How low can the energy of Mg₂SiO₄ go?

70 nonrelativistic electrons move in the continuum among 7 fixed point nuclei: one of charge 14, two of charge 12 and four of charge 8. All Coulomb terms are included. E is the infimum of the ground-state energy, in hartrees, over all positions of the nuclei. Bound it by hand.

Final and intermediate bounds are rounded outwards (lower ones down, upper ones up), with the constant K rounded down. Gaps come from the printed bounds.

1. The united atom. Drop every repulsion, and give a nucleus of charge Z the share Z/70 of the kinetic energy. The Hamiltonian becomes an average of bare atoms of charge 70, whose shells fill as 2, 8, 18, 32, 10:
E ≥ −2450·(2 + 8/4 + 18/9 + 32/16 + 10/25) = −20580.

2. The nearest nucleus. The potential is linear in each nuclear charge, so at worst each is 0 or 14. By Baxter's inequality the whole potential energy is at least −Σ 29/dᵢ, where dᵢ is electron i's distance from the nearest nucleus. The kinetic energy at density ρ is at least K∫ρ^(5/3) (Lieb–Thirring), with K = 2.23 (Frank, Hundertmark, Jex and Nam), and Kρ^(5/3) − Wρ ≥ −cW₊^(5/2) with c = 0.4(0.6/K)^(3/2). Here c ≤ 0.0559. For W = 29/d − 29/0.33, ∫W₊^(5/2) ≤ 7·(5π²/4)·29^(5/2)·√0.33 ≤ 224700, so
E ≥ −0.0559·224700 − 70·29/0.33 ≥ −18713.

3. Teller's theorem. By Lieb and Oxford, Σ 1/rᵢⱼ averages at least the Hartree energy D less 1.68∫ρ^(4/3). Since 1.68ρ^(4/3) ≤ 0.23ρ^(5/3) + 0.84²ρ/0.23, that costs 0.84²·70/0.23 ≤ 214.8 and leaves K = 2, with c ≤ 0.0658. What remains is a Thomas–Fermi functional, in which atoms never bind, so each nucleus can be treated alone. The tangent to D at a cloud that screens Z/r to W = Z/(r(1 + ar)²) costs 0.4Z²a, and ∫W^(5/2) = (35π²/32)Z^(5/2)/√a.
Si, with a = 2.2: 0.4·14²·2.2 + 0.0658·(35π²/32)·14^(5/2)/√2.2 ≤ 523.7
Mg, with a = 2.1: 0.4·12²·2.1 + 0.0658·(35π²/32)·12^(5/2)/√2.1 ≤ 365.5
O, with a = 1.8: 0.4·8²·1.8 + 0.0658·(35π²/32)·8^(5/2)/√1.8 ≤ 142.0
So E ≥ −523.7 − 2·365.5 − 4·142.0 − 214.8 = −4075/2 ≥ −2038.

4. Separate atoms as the trial state. For this bound, take the fillings 1s² 2p⁶ 2s² 3d⁴, 1s² 2p⁶ 2s² 3d² and 1s² 2p⁶, which needn't be the atom's own. Average over determinants and drop exchange. By Newton's theorem each pair repels by at most ⟨1/r⟩ of its later member, so each subshell sees a point charge Z* and can be hydrogenic. Within a nodeless one there is a further factor 1 − C(4n, 2n)/16ⁿ, at most 5/8 for 1s, 0.73 for 2p and 0.78 for 3d. Some combination of hydrogenic 1s and 2s is orthogonal to the 1s already chosen, and serves as 2s with energy at most −Z*²/8.
Si 1s²: Z* = 14 − 5/16 = 13.6875, energy −2·13.6875²/2 ≤ −187.3
Si 2p⁶: Z* = 14 − 2 − 2.5·0.73 = 10.175, energy −6·10.175²/8 ≤ −77.6
Si 2s²: Z* = 14 − 8 − 0.5 = 5.5, energy −2·5.5²/8 ≤ −7.5
Si 3d⁴: Z* = 14 − 10 − 1.5·0.78 = 2.83, energy −4·2.83²/18 ≤ −1.7
Mg 1s²: Z* = 12 − 5/16 = 11.6875, energy −2·11.6875²/2 ≤ −136.5
Mg 2p⁶: Z* = 12 − 2 − 2.5·0.73 = 8.175, energy −6·8.175²/8 ≤ −50.1
Mg 2s²: Z* = 12 − 8 − 0.5 = 3.5, energy −2·3.5²/8 ≤ −3.0
Mg 3d²: Z* = 12 − 10 − 0.5·0.78 = 1.61, energy −2·1.61²/18 ≤ −0.28
O 1s²: Z* = 8 − 5/16 = 7.6875, energy −2·7.6875²/2 ≤ −59.09
O 2p⁶: Z* = 8 − 2 − 2.5·0.73 = 4.175, energy −6·4.175²/8 ≤ −13.07
Adding the atoms, E ≤ −274.1 − 2·189.88 − 4·72.16 = −1885/2 ≤ −942.

Result: −2038 ≤ E ≤ −942. Relative to the trial state's total binding, 942, the gaps are 2085% (united atom), 1887% (Baxter and Lieb–Thirring) and 116% (Teller).